Weighted cluster bounds for the spinless t–V model on a chain with 7-rings and five sites per cell at n = 1/5

Spinless fermions move on an infinite one-dimensional lattice with sites A, B, C, D and E in each cell. Each cell's bonds, with the far end's cell offset in brackets, are of four types:
  α: A–B, B–A(1)
  β: A–E
  γ: C–D
  δ: D–E, E–C(1)
Coordination numbers are 3 for A and E, and 2 for B, C and D.

  H = Σ_bonds [−t T_ij + V n_i n_j],

with T_ij = c†_i c_j + h.c. and n_i = c†_i c_i. Here t = 1 and V = 2. There are n = 1/5 fermions per site, or 1 per cell, and e is the ground-state energy per site. How well do clusters of 2 to 14 sites bound e from below?

Bounds are rounded outwards (lower ones down, upper ones up), and levels are rounded down unless marked “about”; a tiny safety margin can shift even round values. Unless stated otherwise, gaps and percentages come from the printed numbers.

Single bonds. Sharing each site's terms equally among its bonds writes H − μ Σ n_i, with μ = −2.5, as a sum of two-site operators h.
  α, 2 per cell (1 = A, 2 = B): h = −T_12 + 2 n_1 n_2 + (5/6) n_1 + 1.25 n_2. With N = 0 to 2 fermions the lowest levels are 0, 25/24 − (1/24)√601 ≥ 0.0201 and 49/12.
  β, 1 per cell (1 = A, 2 = E): h = −T_12 + 2 n_1 n_2 + (5/6)(n_1 + n_2). The levels are 0, −1/6 and 11/3.
  γ, 1 per cell (1 = C, 2 = D): h = −T_12 + 2 n_1 n_2 + 1.25(n_1 + n_2). The levels are 0, 0.25 and 4.5.
  δ, 2 per cell (1 = D, 2 = E): h = −T_12 + 2 n_1 n_2 + 1.25 n_1 + (5/6) n_2. The levels are 0, 25/24 − (1/24)√601 ≥ 0.0201 and 49/12.
A cell has ⟨Σ n_i⟩ = 1, so e ≥ [2 × (0) − 0.1667 + 0 + 2 × (0) − 2.5]/5 ≥ −0.5334.

Upper bounds come from trial states. Uncorrelated sites, filled at random, have energy 0.096. A Hartree–Fock state with about equal densities on equivalent sites gives e ≤ −0.38923. Matrix-product states of bond dimension 16, 40 and 100 give e ≤ −0.39484, −0.39503 and −0.39504. A gap is the distance from a lower bound to −0.39504, relative to the energy 0.096 + 0.39504 = 0.49104 gained over the uncorrelated sites.

Anderson's clusters. Averaging a ground state over the lattice's symmetries keeps its energy and gives equivalent terms equal means. The equivalent sites are C ~ D. So if a cluster operator h has the same total coefficient, for each type of term, as one cell of H − μ Σ n_i, then 5e − μ = ⟨h⟩, which is at least the lowest level λ of h over all sectors of particle number. Each bound has its own best μ, and a cluster's means refer to a mixture of the lowest states of h with the right density. Several clusters (I, II, …) may share h, and then their λ add. In equal sharing, each of them counts once for every symmetric copy that it has per cell. The table gives the lower bound on e when each total is shared equally, and when the shares are optimized. Sites are named by position, so B1 is site B of cell 1.
row | sites | shape | bonds | largest sector | equal weights | optimized | gap | seconds
(a) | A0 D0 E0; A0 B0 E0; C0 D0 E0 | path; path; path | 1β 1δ; 1α 1β; 1γ 1δ | 3 | −0.57909 | −0.49721 | 21% | <0.1
(b) | C0 D0 E0; A0 B0 E0; A0 B0 A1 | path; path; path | 1γ 1δ; 1α 1β; 2α | 3 | −0.57862 | −0.49721 | 21% | <0.1
(c) | A0 B0 E0 C1; C0 D0 E0 C1; A0 B0 A1 B1 | path; path; path | 1α 1β 1δ; 1γ 2δ; 3α | 6 | −0.55049 | −0.49706 | 21% | <0.1
(d) | A0 C0 D0 E0; B0 A1 B1 E1; A0 D0 E0 C1 | path; star; star | 1β 1γ 1δ; 2α 1β; 1β 2δ | 6 | −0.61103 | −0.49721 | 21% | <0.1
(e) | A0 B0 E0 C1 D1; A0 B0 A1 B1 E1; A0 B0 D0 E0 C1 | path; tree; tree | 1α 1β 1γ 1δ; 3α 1β; 1α 1β 2δ | 10 | −0.54987 | −0.49151 | 20% | 0.1
(f) | A0 B0 E0 C1 D1; A0 B0 A1 B1 E1; A0 C0 D0 E0 C1 | path; tree; tree | 1α 1β 1γ 1δ; 3α 1β; 1β 1γ 2δ | 10 | −0.56204 | −0.48713 | 19% | 0.2
(g) | A0 B0 D0 E0 C1 D1; A0 B0 A1 B1 D1 E1 | tree; tree | 1α 1β 1γ 2δ; 3α 1β 1δ | 20 | −0.50425 | −0.46321 | 14% | 0.1
(h) | A0 B0 D0 E0 C1 D1; A0 B0 A1 B1 E1 A2 | tree; tree | 1α 1β 1γ 2δ; 4α 1β | 20 | −0.50451 | −0.46188 | 14% | 0.1
(i) | B0 A1 B1 C1 D1 E1 C2; A0 B0 E0 A1 C1 D1 E1 | tree; 7-ring | 2α 1β 1γ 2δ; 2α 2β 1γ 2δ | 35 | −0.47008 | −0.43141 | 7.4% | 0.1
(j) | B0 A1 B1 C1 D1 E1 C2; A0 B0 A1 B1 D1 E1 C2 | tree; tree | 2α 1β 1γ 2δ; 3α 1β 2δ | 35 | −0.51561 | −0.44907 | 11% | 0.2
(k) | A0 B0 A1 B1 C1 D1 E1 C2 | tree | 3α 1β 1γ 2δ | 70 | −0.47063 | −0.44288 | 9.7% | <0.1
(l) | A0 B0 E0 A1 B1 C1 D1 E1 C2 | 7-ring, two dangling sites | 3α 2β 1γ 3δ | 126 | −0.44864 | −0.41229 | 3.5% | 0.1
(m) | A0 B0 E0 A1 B1 C1 D1 E1 C2 D2 | 7-ring, three dangling sites | 3α 2β 2γ 3δ | 252 | −0.43881 | −0.41167 | 3.4% | 0.3
(n) | A0 B0 D0 E0 A1 B1 C1 D1 E1 C2 | 7-ring, three dangling sites | 3α 2β 1γ 4δ | 252 | −0.47410 | −0.41133 | 3.3% | 0.3
(o) | A0 B0 E0 A1 B1 C1 D1 E1 A2 C2 D2 E2 | two 7-rings | 4α 3β 2γ 4δ | 924 | −0.41673 | −0.40788 | 2.6% | 0.5
(p) | B0 A1 B1 C1 D1 E1 A2 B2 C2 D2 E2 C3 | 7-ring, five dangling sites | 4α 2β 2γ 4δ | 924 | −0.43095 | −0.40795 | 2.6% | 0.8
(q) | A0 B0 D0 E0 A1 B1 C1 D1 E1 A2 C2 D2 E2 C3 | two 7-rings, two dangling sites | 4α 3β 2γ 6δ | 3432 | −0.43252 | −0.40413 | 1.9% | 3
With equal weights (d), (f), (j), (k), (n) and (q) each lose to some smaller cluster. Optimized, (l) with 9 sites beats every equal-weight row.

Number the sites as listed, from 1. Row (a) has bonds β 13, δ 23 in I, α 12, β 13 in II and γ 12, δ 23 in III. Its optimized weights, at μ = −2.49, round to
  h on I = −0.63 T_13 − 1.31 T_23 + n_1 n_3 + 2 n_2 n_3 + 0.56 n_1 + 1.94 n_2 + 1.6 n_3.
  h on II = −2 T_12 − 0.37 T_13 + 4 n_1 n_2 + n_1 n_3 + 1.93 n_1 + 2.49 n_2 + 0.42 n_3.
  h on III = −T_12 − 0.69 T_23 + 2 n_1 n_2 + 2 n_2 n_3 + n_1 + 2.04 n_2 + 0.47 n_3.
With 0, 1, 2, … fermions the lowest levels are about 0.000, 0.002, 1.42, 7.10 on I; 0.000, −0.001, 1.11, 9.84 on II; 0.000, 0.006, 1.06, 7.51 on III. The proved minima give e ≥ [−0.00001 − 0.00099 − 0.00001 − 2.49]/5 ≥ −0.49821. A separate certificate, not shown, has less rounded coefficients, and its own minima over all particle numbers give −0.49721.

Row (h) has bonds α 12, β 14, γ 56, δ 34 45 in I and α 12 23 34 46, β 35 in II. Its optimized weights, at μ = −1.34, round to
  h on I = −0.62 T_12 − 0.81 T_14 − T_56 − 0.5 T_34 − 1.5 T_45 + 1.09 n_1 n_2 + 1.72 n_1 n_4 + 2 n_5 n_6 + 1.31 n_3 n_4 + 2.69 n_4 n_5 + 0.59 n_1 + 0.26 n_2 − 0.01 n_3 + 2.27 n_5 + 0.42 n_6 + 1.38 n_4.
  h on II = −0.56(T_12 + T_46)/2 − 0.82(T_23 + T_34)/2 − 0.19 T_35 + 1.07(n_1 n_2 + n_4 n_6)/2 + 1.84(n_2 n_3 + n_3 n_4)/2 + 0.28 n_3 n_5 + 0.19(n_1 + n_6)/2 + 0.56 n_3 + 1.08(n_2 + n_4)/2 − 0.04 n_5.
The levels are about 0.00, −0.729, −0.734, −0.59, 1.23, 5.03, 13.72 on I; 0.00, −0.239, −0.240, −0.241, 0.41, 1.95, 4.98 on II. The proved minima give e ≥ [−0.73440 − 0.24138 − 1.34]/5 ≥ −0.46316. A separate certificate with less rounded coefficients gives −0.46188.

Row (k) has bonds α 12 23 34, β 37, γ 56, δ 67 78. In its certificate, at μ = −1.52, h is the sum over rows of the coefficient times the average of the operators.
operators | equal share | mean at equal shares (uncertified) | optimized coefficient, rounded
T_ij on α bonds, total −2:
  T_12 | 1/3 | 0.33 | −0.5
  T_23 | 1/3 | 0.48 | −1.04
  T_34 | 1/3 | 0.31 | −0.46
T_ij on δ bonds, total −2:
  T_67 | 1/2 | 0.49 | −1.41
  T_78 | 1/2 | 0.29 | −0.59
n_i n_j on α bonds, total 4:
  n_1 n_2 | 1/3 | 0.0005 | 1.15
  n_2 n_3 | 1/3 | 0.01 | 1.65
  n_3 n_4 | 1/3 | 0.0005 | 1.2
n_i n_j on δ bonds, total 4:
  n_6 n_7 | 1/2 | 0.01 | 2.43
  n_7 n_8 | 1/2 | 0.0001 | 1.57
n_i on A, total 1.52:
  n_1 | 1/2 | 0.12 | 0.26
  n_3 | 1/2 | 0.31 | 1.26
n_i on B, total 1.52:
  n_2 | 1/2 | 0.24 | 1.35
  n_4 | 1/2 | 0.08 | 0.17
n_i on C and D, total 3.04:
  n_5 | 1/3 | 0.17 | 0.63
  n_6 | 1/3 | 0.30 | 2.18
  n_8 | 1/3 | 0.09 | 0.23
The terms that leave no choice add −T_37 − T_56 + 2 n_3 n_7 + 2 n_5 n_6 + 1.52 n_7.
The levels are about 0.00, −0.696, −0.693, −0.45, −0.06, 1.64, 4.88, 10.70, 19.60. The proved minimum gives e ≥ [−0.69641 − 1.52]/5 ≥ −0.44329. A separate certificate with less rounded coefficients gives −0.44288. Equal weights let ⟨n_6⟩ exceed ⟨n_8⟩ by 0.21, and the optimum brings both to about 0.17.

Reweighting (k) gains 0.02775, or 37% of its gap at equal weights. By the unrounded bounds of separate runs, reweighting only n_i gives 88% of that gain, only T_ij gives 34% and only n_i n_j gives 14%. Reweighting all but n_i gives 54%, all but T_ij gives 93% and all but n_i n_j gives over 99%.

The gap 0.04784 of (k) splits among the terms of H by the difference of their uncertified means:
term | coefficient per site | mean in the bound | in the best trial state | part of the gap
T_ij on α bonds | −0.4 | 0.3310 | 0.2724 | 0.0234
T_ij on β bonds | −0.2 | 0.4216 | 0.4863 | −0.0129
T_ij on γ bonds | −0.2 | 0.3266 | 0.2152 | 0.0223
T_ij on δ bonds | −0.4 | 0.4210 | 0.3917 | 0.0117
n_i n_j on α bonds | 0.8 | 0.0027 | 0.0048 | 0.0017
n_i n_j on β bonds | 0.4 | 0.0102 | 0.0061 | −0.0016
n_i n_j on γ bonds | 0.4 | 0.0007 | 0.0042 | 0.0014
n_i n_j on δ bonds | 0.8 | 0.0014 | 0.0037 | 0.0018

Result: −0.40413 ≤ e ≤ −0.39504, a gap of 1.9%. The lower bound comes from row (q), by a separate certificate that is not shown. The best mean-field energy found, −0.38923, is too high by 0.00581 to 0.01490.